Quantum free energy of scalar vibrations on a three-dimensional net with coordination 2, 3, 4 and 5 at T = 1/4

The infinite net has sites A to E in each cell (r₁,r₂,r₃). The bonds are A–A(1,0,0), A–B, A–E(0,0,−1), B–C, C–C(1,0,0), C–D, D–D(1,0,0), D–E, D–E(0,−1,0) and their translates, where a bare letter means cell 0. Each site has one displacement u, with mass 1 on A, B, C, E and 4 on D. Bonds have energy ½κ(u − u′)², with κ = 1 on every bond. With ħ and Boltzmann's constant 1, bound W, the excess of the quantum over the classical free energy per mode.

Bounds are rounded outwards (lower ones down, upper ones up), and the gaps between them come from the printed numbers.

W is the mean of g = T ln(sinh y/y), y = 2√x, over the eigenvalues x = ω² of D, the matrix of force constants with each row divided by the mass of its site. As a sum of T ln(1 + x/ν²) over Matsubara frequencies ν, g(x) has derivatives of alternating sign. The absolute entries of D map the site weights (5, 2, 3, 1, 2) to (34, 12, 21, 7/2, 13), at most 7 times as much, so x ≤ 7.

Site A has four springs to mass 1, so Dᵢᵢ = 4 and (D²)ᵢᵢ = 4² + 4×1 = 20.
Site B has two springs to mass 1, so Dᵢᵢ = 2 and (D²)ᵢᵢ = 2² + 2×1 = 6.
Site C has one spring to mass 4 and three springs to mass 1, so Dᵢᵢ = 4 and (D²)ᵢᵢ = 4² + 1/4 + 3×1 = 77/4.
Site D has two springs to mass 4 and three springs to mass 1, so Dᵢᵢ = 5/4 and (D²)ᵢᵢ = (5/4)² + 2×1/16 + 3×1/4 = 39/16.
Site E has two springs to mass 4 and one spring to mass 1, so Dᵢᵢ = 3 and (D²)ᵢᵢ = 3² + 2×1/4 + 1 = 21/2.

For k = 0, 1, …, the moments mₖ = ⟨xᵏ⟩ begin 1, 57/20, 931/80, 17967/320, 378131/1280, 8378227/5120. The means of (7 − x)xᵏ begin 83/20, 133/16, 8101/320, 24989/256, 2209441/5120, 42608583/20480.

A Gauss, Radau or Lobatto rule replaces the spectrum by a few weighted nodes with the same moments up to order K, fixing none, one or both ends of x's range as nodes. The others are the roots of a polynomial that is orthogonal under the weight which vanishes at those ends. The rule integrates a Hermite interpolant of g, whose remainder has one sign, so rules with a node at 0 give lower bounds and the others upper bounds.
K = 1: Lobatto gives (83/140) g(0) + (57/140) g(7), so W ≥ 0.298.
   Gauss gives g(57/20), so W ≤ 0.367.
K = 2: Radau gives (74/245) g(0) + (171/245) g(49/12), so W ≥ 0.340.
   Radau gives 0.8305 g(665/332) + 0.1695 g(7) ≈ 0.2270 + 0.1243, so W ≤ 0.352.
K = 3: Lobatto gives 0.20294 g(0) + 0.69021 g(3.0455) + 0.10685 g(7) ≈ 0 + 0.2668 + 0.0783, so W ≥ 0.3451.
   Gauss, from the roots of 11248x² − 73536x + 78679, gives 0.6090 g(1.348) + 0.3910 g(5.190) ≈ 0.1183 + 0.2294, so W ≤ 0.3477.
K = 4: Radau, from the roots of 314716x² − 2413095x + 3653359, gives 0.1200 g(0) + 0.588919 g(2.07612) + 0.2910417 g(5.591415) ≈ 0 + 0.165937 + 0.180609, so W ≥ 0.34654.
   Radau, from the roots of 460316x² − 2491635x + 2182778, gives 0.50557 g(1.0993) + 0.4343 g(4.314) + 0.06010 g(7) ≈ 0.08192 + 0.22112 + 0.04406, so W ≤ 0.34710.

Gaps are relative to the last row's midpoint, W ≈ 0.347, and K = 9 is skipped.
K | W ≥ | W ≤ | gap/W
5 | 0.34677 | 0.34692 | 0.043%
6 | 0.346854 | 0.346889 | 0.010%
7 | 0.3468665 | 0.3468762 | 0.0028%
8 | 0.3468710 | 0.3468738 | 0.00081%
10 | 0.34687231 | 0.34687253 | 6.3×10⁻⁵%
These rules and 16 exact moments took 0.2 s. The Wigner–Kirkwood series begins 19/40 − 931/3600 + 5989/18900 − 378131/756000 ≈ 0.03309, with growing terms from the second on. Over a range of T, K = 8 gives:
T | W ≥ | W ≤
1 | 0.114991 | 0.114992
1/2 | 0.212354 | 0.212355
1/4 | 0.346871 | 0.346874
1/8 | 0.48420 | 0.48436
1/16 | 0.59403 | 0.59493

Doubling the mass of every B changes the moments to 1, 53/20, 851/80, 3235/64, 334227/1280, …, and K = 10 then gives 0.32385938 ≤ W′ ≤ 0.32385958. The reduced isotopic partition-function ratio r per B has ln r = 5(W − W′)/T, so 0.4602546 ≤ ln r ≤ 0.4602630, where Bigeleisen and Mayer's first-order formula gives 0.667.